Traces of powers of H for eight Pauli strings on three qubits

Each site has a spin ½ with Pauli matrices X, Y, Z, and a string is a product of these. From symmetries and four moments of the spectrum, bound the lowest eigenvalue E₀ of
  (a) H = −Y₂ + 3X₁X₂ − Z₁X₂ − 2Y₁X₃ + 3Y₁Z₃ + 3Z₁Y₃ − Z₂Z₃ − 3Z₂Y₃
  (b) H = Y₂ − X₁X₂ − Z₁X₂ + 2Y₁X₃ − 2Y₁Z₃ + Z₁Y₃ + Z₂Z₃ − 2Z₂Y₃
  (c) H = Y₂ + X₁X₂ − 3Z₁X₂ + 2Y₁X₃ + Y₁Z₃ + 4Z₁Y₃ − 2Z₂Z₃ + 2Z₂Y₃

Bounds are rounded outwards (lower ones down, upper ones up). Percentages come from the rounded numbers as printed.

(a) Let τ be the trace divided by 8, which picks out the constant term. Then τ(H) = 0 and τ(H²) = 1 + 9 + 1 + 4 + 9 + 9 + 1 + 9 = 43. The commuting pairs give
  2(−Y₂)(−2Y₁X₃) = 4Y₁Y₂X₃
  2(−Y₂)(3Y₁Z₃) = −6Y₁Y₂Z₃
  2(−Y₂)(3Z₁Y₃) = −6Z₁Y₂Y₃
  2(−Z₁X₂)(3Z₁Y₃) = −6X₂Y₃
  2(−2Y₁X₃)(3Z₁Y₃) = 12X₁Z₃
  2(3Y₁Z₃)(3Z₁Y₃) = 18X₁X₃
  2(3Y₁Z₃)(−Z₂Z₃) = −6Y₁Z₂
  2(3Z₁Y₃)(−3Z₂Y₃) = −18Z₁Z₂
so H² = 43 − 18Z₁Z₂ + 4Y₁Y₂X₃ − 6Y₁Y₂Z₃ − 6Z₁Y₂Y₃ − 6X₂Y₃ + 12X₁Z₃ + 18X₁X₃ − 6Y₁Z₂. Pairing equal strings, τ(H³) = 0 and τ(H⁴) = 43² + 18² + 4² + 6² + 6² + 6² + 12² + 18² + 6² = 2801.

By Samuelson's inequality, a value taken by a fraction w of a list is within √(variance·(1/w − 1)) of its mean. With w = 1/8, E₀ ≥ −√(43·7) = −√301 ≥ −17.3494.

The same inequality holds for the spectrum of (H − 2)². For (H − a)², the mean is τ(H²) + a² and the variance is τ(H⁴) − τ(H²)² − 4aτ(H³) + 4a²τ(H²). Here the mean is 43 + 4 = 47 and the variance is 2801 − 1849 + 688 = 1640. So (E₀ − 2)² ≤ 47 + √(1640·7) = 47 + 2√2870, and E₀ ≥ −10.4156.

The best mixed state proportional to (H − b)² has as its energy the lower root of τ(H²)x² − τ(H³)x − τ(H²)². From 43x² − 1849 = 0, E₀ ≤ −√43 ≤ −6.5574. To do better, take the state (unnormalized, with Z = 1 on ↑):
  (1 + 3i)|↑↑↑⟩ + (3 − i)|↑↑↓⟩ + (−6 + 3i)|↑↓↑⟩ + (3 + 5i)|↑↓↓⟩ + 7|↓↑↑⟩ + (−1 + 4i)|↓↑↓⟩ + (−1 + 2i)|↓↓↑⟩ + (−4 − i)|↓↓↓⟩ on sites 1, 2 and 3, with ⟨Y₂⟩ = 140/187, ⟨X₁X₂⟩ = −62/187, ⟨Y₁X₃⟩ = 86/187, ⟨Y₁Z₃⟩ = −116/187, ⟨Z₁X₂⟩ = 28/187, ⟨Z₁Y₃⟩ = −172/187, ⟨Z₂Y₃⟩ = 96/187, ⟨Z₂Z₃⟩ = 3/17
This gives ⟨H⟩ = −140/187 + 3·(−62/187) − 28/187 − 2·(86/187) + 3·(−116/187) + 3·(−172/187) − 3/17 − 3·(96/187) = −1711/187 ≤ −9.1497.

Hence −10.4156 ≤ E₀ ≤ −9.1497, a gap of 14% of the trial energy's depth below the spectrum's mean (at 0). Numerically (uncertified) E₀ ≈ −9.1785, so the lower bound has 98% of the slack.

(b) Here τ(H²) = 1 + 1 + 1 + 4 + 4 + 1 + 1 + 4 = 17. The commuting pairs give
  2(Y₂)(2Y₁X₃) = 4Y₁Y₂X₃
  2(Y₂)(−2Y₁Z₃) = −4Y₁Y₂Z₃
  2(Y₂)(Z₁Y₃) = 2Z₁Y₂Y₃
  2(−Z₁X₂)(Z₁Y₃) = −2X₂Y₃
  2(2Y₁X₃)(Z₁Y₃) = −4X₁Z₃
  2(−2Y₁Z₃)(Z₁Y₃) = −4X₁X₃
  2(−2Y₁Z₃)(Z₂Z₃) = −4Y₁Z₂
  2(Z₁Y₃)(−2Z₂Y₃) = −4Z₁Z₂
so H² = 17 − 4Z₁Z₂ + 4Y₁Y₂X₃ − 4Y₁Y₂Z₃ + 2Z₁Y₂Y₃ − 2X₂Y₃ − 4X₁Z₃ − 4X₁X₃ − 4Y₁Z₂. Pairing equal strings, τ(H³) = 0 and τ(H⁴) = 17² + 4² + 4² + 4² + 2² + 2² + 4² + 4² + 4² = 393.

With w = 1/8, E₀ ≥ −√(17·7) = −√119 ≥ −10.9088.

The same inequality holds for the spectrum of (H − 1)². Here the mean is 17 + 1 = 18 and the variance is 393 − 289 + 68 = 172. So (E₀ − 1)² ≤ 18 + √(172·7) = 18 + 2√301, and E₀ ≥ −6.2594.

From 17x² − 289 = 0, E₀ ≤ −√17 ≤ −4.1231. To do better, take the state:
  (1 − 2i)|↑↑↑⟩ + (−2 − 2i)|↑↑↓⟩ + (−3 − 3i)|↑↓↑⟩ + (−3 + 2i)|↑↓↓⟩ + (−1 + 3i)|↓↑↑⟩ − 5|↓↑↓⟩ + (3 − i)|↓↓↑⟩ + 2i|↓↓↓⟩ on sites 1, 2 and 3, with ⟨Y₂⟩ = −74/93, ⟨X₁X₂⟩ = 20/93, ⟨Y₁X₃⟩ = −18/31, ⟨Y₁Z₃⟩ = 58/93, ⟨Z₁X₂⟩ = 22/93, ⟨Z₁Y₃⟩ = −28/31, ⟨Z₂Y₃⟩ = 12/31, ⟨Z₂Z₃⟩ = −29/93
This gives ⟨H⟩ = −74/93 − 20/93 − 22/93 + 2·(−18/31) − 2·(58/93) − 28/31 − 29/93 − 2·(12/31) = −175/31 ≤ −5.6451.

Hence −6.2594 ≤ E₀ ≤ −5.6451, a gap of 11% of the trial energy's depth below the spectrum's mean (at 0). Numerically E₀ ≈ −5.6693, so the lower bound has 96% of the slack.

(c) Here τ(H²) = 1 + 1 + 9 + 4 + 1 + 16 + 4 + 4 = 40. The commuting pairs give
  2(Y₂)(2Y₁X₃) = 4Y₁Y₂X₃
  2(Y₂)(Y₁Z₃) = 2Y₁Y₂Z₃
  2(Y₂)(4Z₁Y₃) = 8Z₁Y₂Y₃
  2(−3Z₁X₂)(4Z₁Y₃) = −24X₂Y₃
  2(2Y₁X₃)(4Z₁Y₃) = −16X₁Z₃
  2(Y₁Z₃)(4Z₁Y₃) = 8X₁X₃
  2(Y₁Z₃)(−2Z₂Z₃) = −4Y₁Z₂
  2(4Z₁Y₃)(2Z₂Y₃) = 16Z₁Z₂
so H² = 40 + 16Z₁Z₂ + 4Y₁Y₂X₃ + 2Y₁Y₂Z₃ + 8Z₁Y₂Y₃ − 24X₂Y₃ − 16X₁Z₃ + 8X₁X₃ − 4Y₁Z₂. Pairing equal strings, τ(H³) = 0 and τ(H⁴) = 40² + 16² + 4² + 2² + 8² + 24² + 16² + 8² + 4² = 2852.

With w = 1/8, E₀ ≥ −√(40·7) = −2√70 ≥ −16.7333.

The same inequality holds for the spectrum of (H − 5/2)². Here the mean is 40 + 25/4 = 185/4 and the variance is 2852 − 1600 + 1000 = 2252. So (E₀ − 5/2)² ≤ 185/4 + √(2252·7) = 185/4 + 2√3941, and E₀ ≥ −10.6075.

From 40x² − 1600 = 0, E₀ ≤ −2√10 ≤ −6.3245. To do better, take the state:
  7|↑↑↑⟩ + (1 − 5i)|↑↑↓⟩ + (3 − 2i)|↑↓↑⟩ + (−3 − 3i)|↑↓↓⟩ + (−1 − 4i)|↓↑↑⟩ + (3 − i)|↓↑↓⟩ + (−3 + 5i)|↓↓↑⟩ + (−6 − 3i)|↓↓↓⟩ on sites 1, 2 and 3, with ⟨Y₂⟩ = −32/53, ⟨X₁X₂⟩ = −13/106, ⟨Y₁X₃⟩ = −61/106, ⟨Y₁Z₃⟩ = −12/53, ⟨Z₁X₂⟩ = 65/106, ⟨Z₁Y₃⟩ = −51/53, ⟨Z₂Y₃⟩ = −23/53, ⟨Z₂Z₃⟩ = 23/106
This gives ⟨H⟩ = −32/53 − 13/106 − 3·(65/106) + 2·(−61/106) − 12/53 + 4·(−51/53) − 2·(23/106) + 2·(−23/53) = −482/53 ≤ −9.0943.

Hence −10.6075 ≤ E₀ ≤ −9.0943, a gap of 17% of the trial energy's depth below the spectrum's mean (at 0). Numerically E₀ ≈ −9.1358, so the lower bound has 97% of the slack.